A particle in a polyiamond of 18 triangles

·· ·· ▼A ▲B ▼C ▲D ··
·· ·· ▲E ▼F ▲G ·· ··
·· ▲H ▼I ▲J ▼K ▲L ▼M
▲N ▼O ▲P ·· ▲Q ▼R ··

These equilateral triangles of side 1 are joined along their common edges. Bound the lowest eigenvalue λ₁ of the continuum −∇² with hard walls. Which corners limit the accuracy?

Bounds are rounded outwards (lower ones down, upper ones up), and the tabulated levels μ are rounded down. Gaps come from the printed bounds.

The area is 9√3/2, so Faber–Krahn gives λ₁ ≥ 2.331. Along the three lattice directions, chord lengths ℓ are at most (4, 4, 2) in B and F; (4, 3, 2) in H, I, K and L; (4, 2, 2) in E, G and O. Each chord costs at least π²/ℓ², |∇ψ|² is 2/3 of the three squared derivatives' sum, and no triangle, listed or not, has a smaller Σ1/ℓ² than the first, so λ₁ ≥ (2π²/3)(1/16 + 1/16 + 1/4) ≥ 2.467.

Crouzeix–Raviart functions are linear on each triangle and match only at edge midpoints. Their lowest level μ obeys μu = 16u − 4s, where s sums u over the other edges of an edge's two triangles. By Collatz–Wielandt, the largest s/u for any positive u on the 18 inner edges bounds μ from below:

edge | u | s | s/u ≤
AB | 11 | 12 + 20 = 32 | 2.910
BC | 12 | 11 + 20 + 4 = 35 | 2.917
BF | 20 | 11 + 12 + 18 + 19 = 60 | 3.000
CD | 4 | 12 | 3.000
EF | 18 | 20 + 15 + 19 = 54 | 3.000
EI | 15 | 18 + 12 + 15 = 45 | 3.000
FG | 19 | 20 + 18 + 19 = 57 | 3.000
GK | 19 | 19 + 18 + 20 = 57 | 3.000
HI | 12 | 15 + 6 + 15 = 36 | 3.000
HO | 6 | 12 + 3 + 3 = 18 | 3.000
IJ | 15 | 15 + 12 + 18 = 45 | 3.000
JK | 18 | 19 + 15 + 20 = 54 | 3.000
KL | 20 | 19 + 18 + 11 + 12 = 60 | 3.000
LM | 11 | 20 + 12 = 32 | 2.910
LR | 12 | 20 + 11 + 4 = 35 | 2.917
NO | 3 | 6 + 3 = 9 | 3.000
OP | 3 | 6 + 3 = 9 | 3.000
QR | 4 | 12 | 3.000

So μ ≥ 16 − 4×3 = 4, from BF, CD, EF, EI, FG, GK, HI, HO, IJ, JK, KL, NO, OP and QR. Liu's bound 1/λ₁ ≤ 1/μ + (0.1893h)² allows for what such functions miss on triangles of side h. With h = 1 it gives λ₁ ≥ 3.498. From above, take a continuous piecewise linear ψ with these values on the lattice with h = 1/2, where dots lie on the wall:

         ·   ·   ·   ·   ·
           ·   3   3   1   ·
             ·   8   ·   ·   ·
           ·  13  13   ·
         ·  13  19  13   ·   ·   ·
       ·   7  13  13   8   3   ·
     ·   2   ·   ·   ·   3   ·
   ·   1   1   ·   ·   1   ·
 ·   ·   ·   ·   ·   ·   ·

With Σψ² = 1596 and Σψψ′ = 3233 over neighbouring pairs, λ₁ ≤ 32(4788 − 3233)/(4788 + 3233) ≤ 6.204. On finer meshes, the same two methods give:

h | edges | μ | lower | upper | gap/upper | time
1/2 | 90 | 4.9145 | 4.707 | 6.196 | 24% | 10 ms
1/4 | 396 | 5.2095 | 5.149 | 5.634 | 8.6% | 20 ms
1/8 | 1656 | 5.316 | 5.300 | 5.468 | 3.1% | 40 ms
1/16 | 6768 | 5.35605 | 5.352 | 5.413 | 1.1% | 0.3 s (also bounding λ₂ to λ₅)

The finest mesh also proves λ₂ ≥ ρ = 9.51. For a normalized trial state u of energy Λ < ρ and a field σ with div σ = −Λu, let η² = ∫|σ − ∇u|². Lehmann–Goerisch gives 1/λ₁ ≤ 1/Λ + ρη²/(Λ²(ρ − Λ)).

degree | triangles | η² | lower | upper Λ | gap/upper | time
2 | 72 | 0.102 | 5.22 | 5.457 | 4.3% | 10 ms
4 | 72 | 0.0241 | 5.342 | 5.398 | 1.0% | 20 ms
2 | 172, graded | 0.020 | 5.355 | 5.401 | 0.85% | 20 ms
4 | 272, graded | 0.00012 | 5.38192 | 5.38220 | 0.0052% | 50 ms

At a corner of angle θ, ψ grows as r to the power 180°/θ. With degree 4 and no grading, the small triangles that touch singular corners hold these shares of η²:

corner shared by | angle | exponent | share
BCDFG | 300° | 3/5 | 31.2%
JKLQR | 300° | 3/5 | 31.1%
HIJOP | 300° | 3/5 | 22.3%
GKLM | 240° | 3/4 | 7.6%
ABEF | 240° | 3/4 | 7.5%
the other two together | – | – | <0.1%

The rest of the mesh holds 0.3%.